Casimir inequalities for the spin-(1, ½) Heisenberg comb

Each cell n ∈ ℤ has spins aₙ and bₙ of lengths 1 and ½ (ħ = 1), and

H = Σₙ [aₙ·aₙ₊₁ + 2 aₙ·bₙ].

Bound the ground-state energy per cell, e, in exact rationals by adding angular momenta.

Bounds and percentage ranges are rounded outwards (lower ends down, upper ends up), but a fraction's decimal after ≈ is rounded to the nearest. The gap and percentages come from the printed bounds.

Averaged over n, let x = ⟨aₙ·aₙ₊₁⟩ and y = ⟨aₙ·bₙ⟩, so that e = x + 2y. A block here is two groups of spins, with one coupling inside each and one between them. The pairs in a group of total length A add up to [A(A + 1) − Σs(s + 1)]/2, and groups of lengths A ≥ B have a scalar product in [−B(A + 1), AB]. A block's lowest level is a linear inequality on the means, and a linear program combines these.

Single bonds give x ≥ −2 and y ≥ −1, so e ≥ −2 − 2 = −4.

Blocks of three spins:
- a₂·(a₁ + a₃) ≥ −1×(2 + 1), so x ≥ −3/2 (the last optimum had −2).
Then e = x + 2y ≥ −3/2 − 2 = −7/2 = −3.5. An optimal point is x = −3/2, y = −1.

Blocks of four spins:
- a₂·(a₁ + b₂ + a₃) ≥ −1×(5/2 + 1), so 2x + y ≥ −7/2 (was −4).
Then e = (1/2)(2x + y) + (3/2)y ≥ −7/4 − 3/2 = −13/4 = −3.25. An optimal point is x = −5/4, y = −1. Such blocks of five or six gain nothing in x and y alone.

All two-group blocks of up to six among seven consecutive spins (ordered a₁, b₁, a₂, …), with 10 unknowns, stay at −13/4.

From above, take products of blocks in which two groups at full length are coupled to their least total spin. The projection theorem gives the moments, and a bond between blocks has their product. Periods of 1, 2, 3 and 4 cells were searched.
- Single spins, repeated every two cells: point a₁, b₂ up and b₁, a₂ down. Then x = −1 and y = −1/2, so e ≤ −2.
- Pairs, repeated every two cells: couple a₁ with b₁ to total spin ½, pointing up, so that ⟨a₁·b₁⟩ = −1, ⟨aᶻ₁⟩ = 2/3 and ⟨bᶻ₁⟩ = −1/6; likewise a₂ with b₂, pointing down. Then x = −4/9 and y = −1, so e ≤ −22/9 ≈ −2.4444.
- Up to five spins, repeated every two cells: couple a₁ + b₂ (spin 3/2) with b₁ + a₂ (spin 3/2) to a singlet, so that, for example, ⟨a₁·a₂⟩ = −5/3, ⟨b₁·b₂⟩ = −5/12 and ⟨a₁·b₁⟩ = −5/6. Then x = (−5/3 + 0)/2 = −5/6 and y = −5/6, so e ≤ −5/2 = −2.5.

Numerically, weighted clusters of 10 spins certify e ≥ −2.969 (0.4 s for the best cluster tried), and a matrix-product state of bond dimension 32 certifies e ≤ −2.924 (0.9 s). The gap between the rational bounds −13/4 and −5/2 is 0.750, about 26% of |e| ≈ 2.924. By the numerical bounds, the rational lower bound's own error is 37 to 44% of that gap.

The matrix-product state has x = −1.041 and y = −0.942 (uncertified). Its excess over −13/4 is the sum of each inequality's slack times its multiplier:

inequality | slack | multiplier | product
2x + y ≥ −7/2 | 0.476 | 1/2 | 0.238
y ≥ −1 | 0.058 | 3/2 | 0.087

These products, from the rounded means, add up to 0.325.

With coupling J on the y bonds, e = x + Jy. The inequalities above give:

J | optimal x, y | e ≥
0 to 1/2 | −3/2, −1/2 | −3/2 − (1/2)J
1/2 to 4 | −5/4, −1 | −5/4 − J